Three-index inequalities that P, Q and G leave violated

Example 1: the molecule C₂H₅NO (SMILES CC1NO1) with its C2–N bond stretched to 1.60 Å, in STO-3G

The molecule C₂H₅NO (SMILES CC1NO1, with its heavy atoms numbered from the left), with its C2–N bond stretched from 1.41 to 1.60 Å. Its nuclei are fixed at these points, in Å:
C1 0.158 −0.039 −1.492
C2 −0.48 0.187 −0.161
N −0.05 −0.729 1.077
O 0.262 0.665 0.899
H5 1.223 −0.233 −1.382
H6 −0.316 −0.878 −1.997
H7 0.031 0.853 −2.103
H8 −1.54 0.413 −0.127
H9 0.783 −1.26 0.803
We keep 24 electrons in 21 localized RHF/STO-3G orbitals, and freeze 8 core electrons. Filled in Hartree–Fock: 1 = σ(C1–C2), 2 = σ(C1–H5), 3 = σ(C1–H6), 4 = σ(C1–H7), 5 = σ(C2–N), 6 = σ(C2–O), 7 = σ(C2–H8), 8 = sp(N), 9 = σ(N–O), 10 = σ(N–H9), 11 = sp(O), 12 = p(O). Empty: 13 = σ*(C1–C2), 14 = σ*(C1–H5), 15 = σ*(C1–H6), 16 = σ*(C1–H7), 17 = σ*(C2–N), 18 = σ*(C2–O), 19 = σ*(C2–H8), 20 = σ*(N–O), 21 = σ*(N–H9).

H is the Hamiltonian in these orbitals, defined by its integrals rounded to doubles, and E₀ is its lowest singlet energy, in this finite basis and not the continuum. Energies are in millihartree, measured from the Hartree–Fock energy, rounded to −205.21802 hartree. Hartree–Fock means the solution that our iterations reach, which need not be the lowest. Bounds are proved, rounding errors included, and other numbers are only computed. The bounds are rounded outwards, and the windows between them come from the printed numbers. A solve can stop short of its optimum, usually by under 0.1 millihartree, so two solves of the same program can differ slightly.

A lower bound L comes from a semidefinite program that writes H − L as a sum of squares, plus terms that vanish at this electron number and spin. The P, Q and G conditions supply the squares O†O in which O is a sum of terms a_p a_q (P), of terms a†_p a†_q (Q), or of terms a†_p a_q and a constant (G). The T2′ condition supplies (C + u)†(C + u) + (C + v)(C + v)†, whose three-body parts cancel. Here C is a sum of cubic terms a†_p a_q a_r, and u and v are sums of single annihilators. The T1 condition supplies C†C + CC† with C a sum of terms a_p a_q a_r. For a singlet, T1 and T2′ each split by the spin of C, into a doublet and a quartet part. The quartet part of T2′ has no u or v, so it is plain T2. The dual program minimizes the energy over one- and two-electron density matrices that give the vanishing terms a zero mean and no allowed square a negative one. No real state need have these relaxed density matrices. A square's mean is a quadratic form in its coefficients, so each condition says that this form's matrix has no negative eigenvalue. To write it, we normal-order the terms with respect to Hartree–Fock, and count distinct products of spin-orbital operators as orthonormal.

An upper bound comes from a trial state, for which we try two or more choices of orbitals and starting point, suggested by a rough solve with the whole T2′ doublet, and keep the most promising. Apart from the bound, we compute the state's second-order perturbation correction, from a random sample of its terms if there are too many to sum.

A selected-CI trial state of about 1 million determinants in localized orbitals gives E₀ ≤ −268.0, and second-order perturbation theory would lower its energy by 0.59. P, Q and G give E₀ ≥ −351.3, so the window between the bounds is 83.3 wide.

We show by hand that no state has the relaxed density matrices of P, Q and G. Any C that is cubic in creators and annihilators has {C†, C} = C†C + CC† ≥ 0, and this anticommutator is at most a two-electron operator. To find short C that violate it, we take the terms that weigh most in the lowest eigenvectors of the T1 and T2 matrices, up to 900 for each spin and symmetry, and run a beam search over sums of up to four of them. Here are a few, picked for both violation and variety, with their coefficients rounded to integers. Spin orbitals are written as an orbital's number and a spin, n is a†a, and means are in thousandths. Everything is real, so ⟨{B†, A}⟩ = ⟨{A†, B}⟩.

Inequality 1 is of type T1, on 1 = σ(C1–C2), 13 = σ*(C1–C2) and 17 = σ*(C2–N).
Let C = a17↑ a13↑ a1↑.
{C†, C} = 1 − n1↑ − n13↑ − n17↑ + n1↑ n13↑ + n1↑ n17↑ + n13↑ n17↑
operator | trial state | relaxed
n1↑ | 988.59 | 982.36
n13↑ | 12.16 | 18.71
n17↑ | 35.77 | 50.04
n1↑ n13↑ | 3.46 | 2.11
n1↑ n17↑ | 34.49 | 41.34
n13↑ n17↑ | 0.62 | 6.61
At the relaxed density matrices:
⟨{C†, C}⟩ = 1000 − 982.36 − 18.71 − 50.04 + 2.11 + 41.34 + 6.61 = −1.05
That is negative, where the trial state gives 2.05. Imposing T1 on this triple of orbitals, with every choice of spins, raises the lower bound by 0.02.

Inequality 2 is of type T2, on 4 = σ(C1–H7) and 17 = σ*(C2–N).
Let C = a†4↓ a17↑ a4↑.
{C†, C} = n4↓ + n4↑ n17↑ − n4↑ n4↓ − n4↓ n17↑
operator | trial state | relaxed
n4↓ | 988.81 | 984.81
n4↑ n17↑ | 35.05 | 43.02
n4↑ n4↓ | 986.14 | 983.60
n4↓ n17↑ | 35.32 | 44.64
At the relaxed density matrices:
⟨{C†, C}⟩ = 984.81 + 43.02 − 983.60 − 44.64 = −0.41
That is negative, where the trial state gives 2.40. Imposing T2′ on this triple of orbitals, with every choice of spins and any u and v, raises the lower bound by less than 0.01.

Inequality 3 is of type T1, on 1 = σ(C1–C2), 5 = σ(C2–N), 13 = σ*(C1–C2) and 17 = σ*(C2–N).
Let A = a13↑ a1↑ a17↓ and B = a13↑ a5↑ a13↓.
{A†, A} = 1 − n1↑ − n13↑ − n17↓ + n1↑ n13↑ + n1↑ n17↓ + n13↑ n17↓
{B†, B} = 1 − n5↑ − n13↑ − n13↓ + n5↑ n13↑ + n5↑ n13↓ + n13↑ n13↓
{A†, B} = a†1↑ a†17↓ a13↓ a5↑
operator | trial state | relaxed
n1↑ | 988.59 | 982.36
n13↑ | 12.16 | 18.71
n17↓ | 35.77 | 50.04
n1↑ n13↑ | 3.46 | 2.11
n1↑ n17↓ | 34.54 | 40.96
n13↑ n17↓ | 1.50 | 8.33
a†1↑ a†17↓ a13↓ a5↑ | 3.86 | 7.28
n5↑ | 967.39 | 960.13
n13↓ | 12.16 | 18.71
n5↑ n13↑ | 11.16 | 11.48
n5↑ n13↓ | 11.06 | 11.55
n13↑ n13↓ | 6.39 | 13.59
At the relaxed density matrices:
⟨{A†, A}⟩ = 1000 − 982.36 − 18.71 − 50.04 + 2.11 + 40.96 + 8.33 = 0.29
⟨{B†, B}⟩ = 1000 − 960.13 − 18.71 − 18.71 + 11.48 + 11.55 + 13.59 = 39.07
⟨{A†, B}⟩ = 7.28
Take C = 5A − B. Then ⟨{C†, C}⟩ = 25·0.29 + 39.07 − 10·7.28 = −26.48.
That is negative, where the trial state gives 72.80. Imposing T1 on these triples of orbitals, with every choice of spins, raises the lower bound by 0.02.

Inequality 4 is of type T2, on 1 = σ(C1–C2), 5 = σ(C2–N), 13 = σ*(C1–C2) and 17 = σ*(C2–N).
Let A = a†1↓ a13↑ a1↑ and B = a†5↓ a17↑ a1↑.
{A†, A} = n1↓ + n1↑ n13↑ − n1↑ n1↓ − n1↓ n13↑
{B†, B} = n5↓ + n1↑ n17↑ − n1↑ n5↓ − n5↓ n17↑
{A†, B} = −a†13↑ a†5↓ a1↓ a17↑
operator | trial state | relaxed
n1↓ | 988.59 | 982.36
n1↑ n13↑ | 3.46 | 2.11
n1↑ n1↓ | 983.46 | 979.44
n1↓ n13↑ | 5.31 | 4.84
a†13↑ a†5↓ a1↓ a17↑ | 3.86 | 7.28
n5↓ | 967.39 | 960.13
n1↑ n17↑ | 34.49 | 41.34
n1↑ n5↓ | 957.18 | 950.42
n5↓ n17↑ | 12.89 | 19.44
At the relaxed density matrices:
⟨{A†, A}⟩ = 982.36 + 2.11 − 979.44 − 4.84 = 0.19
⟨{B†, B}⟩ = 960.13 + 41.34 − 950.42 − 19.44 = 31.61
⟨{A†, B}⟩ = −7.28
Take C = 4A + B. Then ⟨{C†, C}⟩ = 16·0.19 + 31.61 − 8·7.28 = −23.59.
That is negative, where the trial state gives 53.41. Imposing T2′ on these triples of orbitals, with every choice of spins and any u and v, raises the lower bound by 0.10.

Inequality 5 is of type T2, on 1 = σ(C1–C2), 6 = σ(C2–O), 7 = σ(C2–H8), 13 = σ*(C1–C2) and 18 = σ*(C2–O).
Let A = a†6↑ a13↑ a1↑, B = a†7↑ a13↑ a1↑ and D = a†18↓ a13↓ a13↑.
{A†, A} = n6↑ − n1↑ n6↑ + n1↑ n13↑ − n6↑ n13↑
{B†, B} = n7↑ − n1↑ n7↑ + n1↑ n13↑ − n7↑ n13↑
{D†, D} = n18↓ + n13↑ n13↓ − n13↑ n18↓ − n13↓ n18↓
{A†, B} = a†7↑ a6↑ − n1↑ a†7↑ a6↑ − n13↑ a†7↑ a6↑
{A†, D} = −a†1↑ a†18↓ a13↓ a6↑
{B†, D} = −a†1↑ a†18↓ a13↓ a7↑
operator | trial state | relaxed
n6↑ | 982.84 | 977.65
n1↑ n6↑ | 971.68 | 966.48
n1↑ n13↑ | 3.46 | 2.11
n6↑ n13↑ | 11.43 | 12.63
a†7↑ a6↑ | 1.42 | 1.01
n1↑ a†7↑ a6↑ | 1.42 | 1.40
n13↑ a†7↑ a6↑ | −0.06 | −1.33
a†1↑ a†18↓ a13↓ a6↑ | 2.25 | 4.22
n7↑ | 988.96 | 984.04
n1↑ n7↑ | 977.77 | 973.53
n7↑ n13↑ | 11.50 | 11.93
a†1↑ a†18↓ a13↓ a7↑ | −0.29 | −1.51
n18↓ | 20.27 | 27.60
n13↑ n13↓ | 6.39 | 13.59
n13↑ n18↓ | 1.10 | 8.29
n13↓ n18↓ | 0.52 | 7.49
At the relaxed density matrices:
⟨{A†, A}⟩ = 977.65 − 966.48 + 2.11 − 12.63 = 0.65
⟨{B†, B}⟩ = 984.04 − 973.53 + 2.11 − 11.93 = 0.69
⟨{D†, D}⟩ = 27.60 + 13.59 − 8.29 − 7.49 = 25.41
⟨{A†, B}⟩ = 1.01 − 1.40 + 1.33 = 0.94
⟨{A†, D}⟩ = −4.22
⟨{B†, D}⟩ = 1.51
Take C = 4A − 3B + D. Then ⟨{C†, C}⟩ = 16·0.65 + 9·0.69 + 25.41 − 24·0.94 − 8·4.22 − 6·1.51 = −23.36.
That is negative, where the trial state gives 83.25. Imposing T2′ on these triples of orbitals, with every choice of spins and any u and v, raises the lower bound by 0.04.

Inequality 6 is of type T1, on 1 = σ(C1–C2), 7 = σ(C2–H8), 12 = p(O), 13 = σ*(C1–C2) and 19 = σ*(C2–H8).
Let A = a19↑ a13↑ a1↑, B = a19↑ a13↑ a7↑ and D = a19↑ a13↑ a12↑.
{A†, A} = 1 − n1↑ − n13↑ − n19↑ + n1↑ n13↑ + n1↑ n19↑ + n13↑ n19↑
{B†, B} = 1 − n7↑ − n13↑ − n19↑ + n7↑ n13↑ + n7↑ n19↑ + n13↑ n19↑
{D†, D} = 1 − n12↑ − n13↑ − n19↑ + n12↑ n13↑ + n12↑ n19↑ + n13↑ n19↑
{A†, B} = −a†1↑ a7↑ + n13↑ a†1↑ a7↑ + n19↑ a†1↑ a7↑
{A†, D} = −a†1↑ a12↑ + n13↑ a†1↑ a12↑ + n19↑ a†1↑ a12↑
{B†, D} = −a†7↑ a12↑ + n13↑ a†7↑ a12↑ + n19↑ a†7↑ a12↑
operator | trial state | relaxed
n1↑ | 988.59 | 982.36
n13↑ | 12.16 | 18.71
n19↑ | 11.39 | 16.59
n1↑ n13↑ | 3.46 | 2.11
n1↑ n19↑ | 10.79 | 9.16
n13↑ n19↑ | 0.24 | 7.00
a†1↑ a7↑ | 0.78 | 0.17
n13↑ a†1↑ a7↑ | 0.70 | 1.13
n19↑ a†1↑ a7↑ | 0.70 | 1.03
a†1↑ a12↑ | 0.75 | 1.55
n13↑ a†1↑ a12↑ | 0.44 | 1.31
n19↑ a†1↑ a12↑ | 0.16 | 1.56
n7↑ | 988.96 | 984.04
n7↑ n13↑ | 11.50 | 11.93
n7↑ n19↑ | 2.21 | 1.32
a†7↑ a12↑ | −0.70 | −1.31
n13↑ a†7↑ a12↑ | −0.22 | −1.65
n19↑ a†7↑ a12↑ | −0.42 | −1.01
n12↑ | 996.64 | 990.25
n12↑ n13↑ | 11.20 | 13.93
n12↑ n19↑ | 10.54 | 11.77
At the relaxed density matrices:
⟨{A†, A}⟩ = 1000 − 982.36 − 18.71 − 16.59 + 2.11 + 9.16 + 7.00 = 0.61
⟨{B†, B}⟩ = 1000 − 984.04 − 18.71 − 16.59 + 11.93 + 1.32 + 7.00 = 0.91
⟨{D†, D}⟩ = 1000 − 990.25 − 18.71 − 16.59 + 13.93 + 11.77 + 7.00 = 7.15
⟨{A†, B}⟩ = −0.17 + 1.13 + 1.03 = 1.99
⟨{A†, D}⟩ = −1.55 + 1.31 + 1.56 = 1.32
⟨{B†, D}⟩ = 1.31 − 1.65 − 1.01 = −1.35
Take C = 2A − 2B − D. Then ⟨{C†, C}⟩ = 4·0.61 + 4·0.91 + 7.15 − 8·1.99 − 4·1.32 − 4·1.35 = −13.37.
That is negative, where the trial state gives 12.83. Imposing T1 on these triples of orbitals, with every choice of spins, raises the lower bound by 0.09.

Inequality 7 is of type T1, on 1 = σ(C1–C2), 2 = σ(C1–H5), 14 = σ*(C1–H5), 15 = σ*(C1–H6) and 16 = σ*(C1–H7).
Let A = a14↑ a2↑ a1↓, B = a14↑ a1↑ a2↓, D = a15↑ a14↑ a16↓ and F = a16↑ a14↑ a15↓.
{A†, A} = 1 − n2↑ − n14↑ − n1↓ + n2↑ n14↑ + n1↓ n2↑ + n1↓ n14↑
{B†, B} = 1 − n1↑ − n14↑ − n2↓ + n1↑ n14↑ + n1↑ n2↓ + n2↓ n14↑
{D†, D} = 1 − n14↑ − n15↑ − n16↓ + n14↑ n15↑ + n14↑ n16↓ + n15↑ n16↓
{F†, F} = 1 − n14↑ − n16↑ − n15↓ + n14↑ n16↑ + n14↑ n15↓ + n15↓ n16↑
{A†, B} = a†2↑ a†1↓ a2↓ a1↑
{A†, D} = −a†2↑ a†1↓ a16↓ a15↑
{A†, F} = −a†2↑ a†1↓ a15↓ a16↑
{B†, D} = −a†1↑ a†2↓ a16↓ a15↑
{B†, F} = −a†1↑ a†2↓ a15↓ a16↑
{D†, F} = a†15↑ a†16↓ a15↓ a16↑
operator | trial state | relaxed
n2↑ | 988.94 | 985.13
n14↑ | 10.98 | 15.33
n1↓ | 988.59 | 982.36
n2↑ n14↑ | 1.22 | 0.88
n1↓ n2↑ | 978.30 | 974.51
n1↓ n14↑ | 10.32 | 7.94
a†2↑ a†1↓ a2↓ a1↑ | 0.56 | 0.32
a†2↑ a†1↓ a16↓ a15↑ | 4.67 | 31.74
a†2↑ a†1↓ a15↓ a16↑ | 4.68 | 31.71
n1↑ | 988.59 | 982.36
n2↓ | 988.94 | 985.13
n1↑ n14↑ | 10.44 | 8.24
n1↑ n2↓ | 978.30 | 974.51
n2↓ n14↑ | 2.09 | 1.66
a†1↑ a†2↓ a16↓ a15↑ | 4.68 | 31.71
a†1↑ a†2↓ a15↓ a16↑ | 4.67 | 31.74
n15↑ | 11.10 | 15.83
n16↓ | 11.25 | 16.15
n14↑ n15↑ | 0.16 | 6.25
n14↑ n16↓ | 0.71 | 6.49
n15↑ n16↓ | 0.70 | 6.61
a†15↑ a†16↓ a15↓ a16↑ | 0.54 | 0.36
n16↑ | 11.25 | 16.15
n15↓ | 11.10 | 15.83
n14↑ n16↑ | 0.16 | 6.19
n14↑ n15↓ | 0.69 | 6.55
n15↓ n16↑ | 0.70 | 6.61
At the relaxed density matrices:
⟨{A†, A}⟩ = 1000 − 985.13 − 15.33 − 982.36 + 0.88 + 974.51 + 7.94 = 0.51
⟨{B†, B}⟩ = 1000 − 982.36 − 15.33 − 985.13 + 8.24 + 974.51 + 1.66 = 1.59
⟨{D†, D}⟩ = 1000 − 15.33 − 15.83 − 16.15 + 6.25 + 6.49 + 6.61 = 972.04
⟨{F†, F}⟩ = 1000 − 15.33 − 16.15 − 15.83 + 6.19 + 6.55 + 6.61 = 972.04
⟨{A†, B}⟩ = 0.32
⟨{A†, D}⟩ = −31.74
⟨{A†, F}⟩ = −31.71
⟨{B†, D}⟩ = −31.71
⟨{B†, F}⟩ = −31.74
⟨{D†, F}⟩ = 0.36
Take C = 15A + 11B + D + F. Then ⟨{C†, C}⟩ = 225·0.51 + 121·1.59 + 972.04 + 972.04 + 330·0.32 − 30·31.74 − 30·31.71 − 22·31.71 − 22·31.74 + 2·0.36 = −941.86.
That is negative, where the trial state gives 2216.11. Imposing T1 on these triples of orbitals, with every choice of spins, raises the lower bound by 0.13.

Now we try longer operators. For each condition below we find the lowest eigenvector of its whole matrix at the relaxed density matrices of P, Q and G. We rank its cubic terms by their squared coefficient times their diagonal element's height above that eigenvalue. We take the highest, with every choice of spins on the same orbitals, and impose the condition on those alone, with any u and v for T2′. The eigenvalues are those of that smaller matrix, in thousandths. A negative eigenvalue is a violation, and any above −0.05 is shown as 0.

T1 doublet:
cubic terms | lowest eigenvalue | fifth | E₀ ≥ | gain
15 | −1.2 | 0 | −351.3 | 0.0
48 | −4.6 | −2.0 | −350.7 | 0.6
150 | −9.0 | −5.2 | −348.8 | 2.5
449 | −11.7 | −7.6 | −344.4 | 6.9
1389 | −13.4 | −10.2 | −331.9 | 19.4
3080 (all) | −13.7 | −11.9 | −314.6 | 36.7

T2 quartet:
cubic terms | lowest eigenvalue | fifth | E₀ ≥ | gain
10 | −1.9 | 0 | −351.1 | 0.2
30 | −4.2 | 0 | −350.3 | 1.0
100 | −8.1 | −3.0 | −347.9 | 3.4
300 | −10.3 | −5.4 | −344.6 | 6.7
1000 | −11.8 | −7.8 | −333.9 | 17.4
4410 (all) | −12.4 | −11.2 | −312.2 | 39.1

T2′ doublet:
cubic terms | lowest eigenvalue | fifth | E₀ ≥ | gain
17 | −4.6 | 0 | −350.5 | 0.8
53 | −13.6 | −0.8 | −349.2 | 2.1
162 | −22.5 | −4.3 | −343.6 | 7.7
487 | −29.2 | −9.6 | −332.0 | 19.3
1528 | −35.5 | −20.8 | −310.8 | 40.5
4390 | −39.3 | −28.0 | −285.6 | 65.7
9261 (all) | −40.2 | −36.1 | −271.5 | 79.8

Example 2: methoxyamine with its C–O–N–H7 dihedral at 150°, in STO-3G

The definitions and methods carry over from above, with every symbol now referring to this example.

Methoxyamine (CH₅NO, SMILES CON), turned about its O–N bond so that the dihedral C–O–N–H7 is 150° (from 123°). Its nuclei are fixed at these points, in Å:
C −0.183 0.204 1.135
O 0.057 −0.593 −0.003
N 0.258 0.232 −1.156
H4 −0.322 −0.5 1.952
H5 0.669 0.858 1.344
H6 −1.082 0.813 1.006
H7 −0.073 −0.311 −1.952
H8 −0.362 1.032 −1.041
We keep 20 electrons in 17 localized RHF/STO-3G orbitals, and freeze 6 core electrons. Filled in Hartree–Fock: 1 = σ(C–O), 2 = σ(C–H4), 3 = σ(C–H5), 4 = σ(C–H6), 5 = sp(O), 6 = p(O), 7 = σ(O–N), 8 = sp(N), 9 = σ(N–H7), 10 = σ(N–H8). Empty: 11 = σ*(C–O), 12 = σ*(C–H4), 13 = σ*(C–H5), 14 = σ*(C–H6), 15 = σ*(O–N), 16 = σ*(N–H7), 17 = σ*(N–H8).

Energies are in millihartree, measured from the Hartree–Fock energy, rounded to −167.83611 hartree.

A selected-CI trial state of about 500,000 determinants in localized orbitals gives E₀ ≤ −180.9, and second-order perturbation theory would lower its energy by 0.10. P, Q and G give E₀ ≥ −231.2, so the window between the bounds is 50.3 wide.

Inequality 1 is of type T1, on 3 = σ(C–H5), 4 = σ(C–H6), 13 = σ*(C–H5) and 14 = σ*(C–H6).
Let A = a14↑ a13↑ a3↑ and B = a14↑ a13↑ a4↑.
{A†, A} = 1 − n3↑ − n13↑ − n14↑ + n3↑ n13↑ + n3↑ n14↑ + n13↑ n14↑
{B†, B} = 1 − n4↑ − n13↑ − n14↑ + n4↑ n13↑ + n4↑ n14↑ + n13↑ n14↑
{A†, B} = −a†3↑ a4↑ + n13↑ a†3↑ a4↑ + n14↑ a†3↑ a4↑
operator | trial state | relaxed
n3↑ | 988.93 | 985.20
n13↑ | 11.71 | 15.98
n14↑ | 11.76 | 15.96
n3↑ n13↑ | 1.90 | 1.38
n3↑ n14↑ | 11.18 | 10.09
n13↑ n14↑ | 0.19 | 5.80
a†3↑ a4↑ | 1.20 | 0.53
n13↑ a†3↑ a4↑ | 0.73 | 0.94
n14↑ a†3↑ a4↑ | 0.76 | 0.93
n4↑ | 988.99 | 985.20
n4↑ n13↑ | 11.15 | 10.06
n4↑ n14↑ | 2.01 | 1.40
At the relaxed density matrices:
⟨{A†, A}⟩ = 1000 − 985.20 − 15.98 − 15.96 + 1.38 + 10.09 + 5.80 = 0.13
⟨{B†, B}⟩ = 1000 − 985.20 − 15.98 − 15.96 + 10.06 + 1.40 + 5.80 = 0.12
⟨{A†, B}⟩ = −0.53 + 0.94 + 0.93 = 1.34
Take C = A − B. Then ⟨{C†, C}⟩ = 0.13 + 0.12 − 2·1.34 = −2.43.
That is negative, where the trial state gives 1.18. Imposing T1 on these triples of orbitals, with every choice of spins, raises the lower bound by 0.09.

Inequality 2 is of type T1, on 1 = σ(C–O), 2 = σ(C–H4), 11 = σ*(C–O) and 12 = σ*(C–H4).
Let A = a12↑ a2↑ a11↓ and B = a12↑ a1↑ a12↓.
{A†, A} = 1 − n2↑ − n12↑ − n11↓ + n2↑ n12↑ + n2↑ n11↓ + n11↓ n12↑
{B†, B} = 1 − n1↑ − n12↑ − n12↓ + n1↑ n12↑ + n1↑ n12↓ + n12↑ n12↓
{A†, B} = a†2↑ a†11↓ a12↓ a1↑
operator | trial state | relaxed
n2↑ | 988.92 | 985.13
n12↑ | 10.99 | 15.77
n11↓ | 16.49 | 23.13
n2↑ n12↑ | 1.35 | 1.21
n2↑ n11↓ | 15.69 | 15.69
n11↓ n12↑ | 0.86 | 7.11
a†2↑ a†11↓ a12↓ a1↑ | −2.65 | −4.01
n1↑ | 986.31 | 983.02
n12↓ | 10.99 | 15.77
n1↑ n12↑ | 10.48 | 10.18
n1↑ n12↓ | 10.39 | 10.14
n12↑ n12↓ | 8.74 | 14.33
At the relaxed density matrices:
⟨{A†, A}⟩ = 1000 − 985.13 − 15.77 − 23.13 + 1.21 + 15.69 + 7.11 = −0.02
⟨{B†, B}⟩ = 1000 − 983.02 − 15.77 − 15.77 + 10.18 + 10.14 + 14.33 = 20.09
⟨{A†, B}⟩ = −4.01
Take C = 4A + B. Then ⟨{C†, C}⟩ = −16·0.02 + 20.09 − 8·4.01 = −12.31.
That is negative, where the trial state gives 24.12. Imposing T1 on these triples of orbitals, with every choice of spins, raises the lower bound by 0.03.

Inequality 3 is of type T2, on 2 = σ(C–H4), 3 = σ(C–H5), 4 = σ(C–H6), 11 = σ*(C–O), 13 = σ*(C–H5) and 14 = σ*(C–H6).
Let A = a†2↓ a14↑ a4↑, B = a†2↓ a13↑ a3↑ and D = a†11↓ a4↑ a3↑.
{A†, A} = n2↓ + n4↑ n14↑ − n2↓ n4↑ − n2↓ n14↑
{B†, B} = n2↓ + n3↑ n13↑ − n2↓ n3↑ − n2↓ n13↑
{D†, D} = n11↓ + n3↑ n4↑ − n3↑ n11↓ − n4↑ n11↓
{A†, B} = a†4↑ a†14↑ a13↑ a3↑
{A†, D} = a†14↑ a†11↓ a2↓ a3↑
{B†, D} = −a†13↑ a†11↓ a2↓ a4↑
operator | trial state | relaxed
n2↓ | 988.92 | 985.13
n4↑ n14↑ | 2.01 | 1.40
n2↓ n4↑ | 978.71 | 976.37
n2↓ n14↑ | 11.09 | 9.91
a†4↑ a†14↑ a13↑ a3↑ | −0.22 | −0.06
a†14↑ a†11↓ a2↓ a3↑ | 5.37 | 29.41
n3↑ n13↑ | 1.90 | 1.38
n2↓ n3↑ | 978.66 | 976.34
n2↓ n13↑ | 11.04 | 9.88
a†13↑ a†11↓ a2↓ a4↑ | 5.29 | 29.21
n11↓ | 16.49 | 23.13
n3↑ n4↑ | 978.09 | 976.31
n3↑ n11↓ | 15.73 | 15.48
n4↑ n11↓ | 15.74 | 15.34
At the relaxed density matrices:
⟨{A†, A}⟩ = 985.13 + 1.40 − 976.37 − 9.91 = 0.25
⟨{B†, B}⟩ = 985.13 + 1.38 − 976.34 − 9.88 = 0.29
⟨{D†, D}⟩ = 23.13 + 976.31 − 15.48 − 15.34 = 968.62
⟨{A†, B}⟩ = −0.06
⟨{A†, D}⟩ = 29.41
⟨{B†, D}⟩ = −29.21
Take C = 15A − 15B − D. Then ⟨{C†, C}⟩ = 225·0.25 + 225·0.29 + 968.62 + 450·0.06 − 30·29.41 − 30·29.21 = −641.48.
That is negative, where the trial state gives 1248.56. Imposing T2′ on these triples of orbitals, with every choice of spins and any u and v, raises the lower bound by 0.24.

Inequality 4 is of type T2, on 1 = σ(C–O), 3 = σ(C–H5), 4 = σ(C–H6), 11 = σ*(C–O) and 14 = σ*(C–H6).
Let A = a†1↑ a14↑ a4↑, B = a†3↑ a14↑ a4↑ and D = a†11↓ a14↓ a14↑.
{A†, A} = n1↑ − n1↑ n4↑ − n1↑ n14↑ + n4↑ n14↑
{B†, B} = n3↑ − n3↑ n4↑ − n3↑ n14↑ + n4↑ n14↑
{D†, D} = n11↓ − n11↓ n14↑ + n14↑ n14↓ − n11↓ n14↓
{A†, B} = a†3↑ a1↑ − n4↑ a†3↑ a1↑ − n14↑ a†3↑ a1↑
{A†, D} = −a†4↑ a†11↓ a14↓ a1↑
{B†, D} = −a†4↑ a†11↓ a14↓ a3↑
operator | trial state | relaxed
n1↑ | 986.31 | 983.02
n1↑ n4↑ | 975.49 | 973.57
n1↑ n14↑ | 11.11 | 10.73
n4↑ n14↑ | 2.01 | 1.40
a†3↑ a1↑ | 1.45 | 1.30
n4↑ a†3↑ a1↑ | 1.44 | 1.43
n14↑ a†3↑ a1↑ | −0.07 | −0.87
a†4↑ a†11↓ a14↓ a1↑ | −2.41 | −3.72
n3↑ | 988.93 | 985.20
n3↑ n4↑ | 978.09 | 976.31
n3↑ n14↑ | 11.18 | 10.09
a†4↑ a†11↓ a14↓ a3↑ | 0.18 | 0.89
n11↓ | 16.49 | 23.13
n11↓ n14↑ | 1.04 | 7.45
n14↑ n14↓ | 8.87 | 14.09
n11↓ n14↓ | 0.45 | 7.00
At the relaxed density matrices:
⟨{A†, A}⟩ = 983.02 − 973.57 − 10.73 + 1.40 = 0.12
⟨{B†, B}⟩ = 985.20 − 976.31 − 10.09 + 1.40 = 0.20
⟨{D†, D}⟩ = 23.13 − 7.45 + 14.09 − 7.00 = 22.77
⟨{A†, B}⟩ = 1.30 − 1.43 + 0.87 = 0.74
⟨{A†, D}⟩ = 3.72
⟨{B†, D}⟩ = −0.89
Take C = 4A − 3B − D. Then ⟨{C†, C}⟩ = 16·0.12 + 9·0.20 + 22.77 − 24·0.74 − 8·3.72 − 6·0.89 = −26.37.
That is negative, where the trial state gives 44.14. Imposing T2′ on these triples of orbitals, with every choice of spins and any u and v, raises the lower bound by 0.06.

Inequality 5 is of type T1, on 2 = σ(C–H4), 3 = σ(C–H5), 4 = σ(C–H6), 11 = σ*(C–O) and 13 = σ*(C–H5).
Let A = a13↑ a3↑ a11↓, B = a11↑ a3↑ a13↓, D = a3↑ a2↑ a4↓ and F = a4↑ a3↑ a2↓.
{A†, A} = 1 − n3↑ − n13↑ − n11↓ + n3↑ n13↑ + n3↑ n11↓ + n11↓ n13↑
{B†, B} = 1 − n3↑ − n11↑ − n13↓ + n3↑ n11↑ + n3↑ n13↓ + n11↑ n13↓
{D†, D} = 1 − n2↑ − n3↑ − n4↓ + n2↑ n3↑ + n2↑ n4↓ + n3↑ n4↓
{F†, F} = 1 − n3↑ − n4↑ − n2↓ + n3↑ n4↑ + n2↓ n3↑ + n2↓ n4↑
{A†, B} = a†13↑ a†11↓ a13↓ a11↑
{A†, D} = −a†13↑ a†11↓ a4↓ a2↑
{A†, F} = a†13↑ a†11↓ a2↓ a4↑
{B†, D} = −a†11↑ a†13↓ a4↓ a2↑
{B†, F} = a†11↑ a†13↓ a2↓ a4↑
{D†, F} = −a†2↑ a†4↓ a2↓ a4↑
operator | trial state | relaxed
n3↑ | 988.93 | 985.20
n13↑ | 11.71 | 15.98
n11↓ | 16.49 | 23.13
n3↑ n13↑ | 1.90 | 1.38
n3↑ n11↓ | 15.73 | 15.48
n11↓ n13↑ | 1.02 | 7.37
a†13↑ a†11↓ a13↓ a11↑ | 0.58 | 0.36
a†13↑ a†11↓ a4↓ a2↑ | 5.41 | 30.19
a†13↑ a†11↓ a2↓ a4↑ | 5.29 | 29.21
n11↑ | 16.49 | 23.13
n13↓ | 11.71 | 15.98
n3↑ n11↑ | 15.80 | 15.83
n3↑ n13↓ | 2.65 | 2.00
n11↑ n13↓ | 1.02 | 7.37
a†11↑ a†13↓ a4↓ a2↑ | 5.29 | 29.21
a†11↑ a†13↓ a2↓ a4↑ | 5.41 | 30.19
n2↑ | 988.92 | 985.13
n4↓ | 988.99 | 985.20
n2↑ n3↑ | 978.02 | 976.21
n2↑ n4↓ | 978.71 | 976.37
n3↑ n4↓ | 978.72 | 976.39
a†2↑ a†4↓ a2↓ a4↑ | 0.63 | 0.12
n4↑ | 988.99 | 985.20
n2↓ | 988.92 | 985.13
n3↑ n4↑ | 978.09 | 976.31
n2↓ n3↑ | 978.66 | 976.34
n2↓ n4↑ | 978.71 | 976.37
At the relaxed density matrices:
⟨{A†, A}⟩ = 1000 − 985.20 − 15.98 − 23.13 + 1.38 + 15.48 + 7.37 = −0.08
⟨{B†, B}⟩ = 1000 − 985.20 − 23.13 − 15.98 + 15.83 + 2.00 + 7.37 = 0.89
⟨{D†, D}⟩ = 1000 − 985.13 − 985.20 − 985.20 + 976.21 + 976.37 + 976.39 = 973.44
⟨{F†, F}⟩ = 1000 − 985.20 − 985.20 − 985.13 + 976.31 + 976.34 + 976.37 = 973.49
⟨{A†, B}⟩ = 0.36
⟨{A†, D}⟩ = −30.19
⟨{A†, F}⟩ = 29.21
⟨{B†, D}⟩ = −29.21
⟨{B†, F}⟩ = 30.19
⟨{D†, F}⟩ = −0.12
Take C = 15A + 11B + D − F. Then ⟨{C†, C}⟩ = −225·0.08 + 121·0.89 + 973.44 + 973.49 + 330·0.36 − 30·30.19 − 30·29.21 − 22·29.21 − 22·30.19 + 2·0.12 = −933.14.
That is negative, where the trial state gives 2198.63. Imposing T1 on these triples of orbitals, with every choice of spins, raises the lower bound by 0.13.

Now we try longer operators.

T1 doublet:
cubic terms | lowest eigenvalue | fifth | E₀ ≥ | gain
12 | −4.3 | 0 | −231.0 | 0.2
47 | −7.8 | −4.7 | −227.9 | 3.3
141 | −10.2 | −7.3 | −224.5 | 6.7
426 | −10.9 | −8.3 | −221.1 | 10.1
1632 (all) | −11.2 | −10.5 | −206.7 | 24.5

T1 quartet:
cubic terms | lowest eigenvalue | fifth | E₀ ≥ | gain
10 | −1.3 | 0 | −231.1 | 0.1
30 | −2.6 | −0.3 | −230.8 | 0.4
100 | −3.3 | −1.8 | −229.8 | 1.4
300 | −3.9 | −2.8 | −228.4 | 2.8
680 (all) | −4.0 | −3.5 | −225.6 | 5.6

T2′ doublet:
cubic terms | lowest eigenvalue | fifth | E₀ ≥ | gain
16 | −2.0 | 0 | −231.0 | 0.2
45 | −10.8 | −1.4 | −229.4 | 1.8
152 | −17.0 | −3.8 | −225.4 | 5.8
462 | −22.3 | −11.2 | −215.7 | 15.5
1477 | −26.3 | −16.9 | −201.9 | 29.3
4913 (all) | −27.9 | −25.2 | −182.3 | 48.9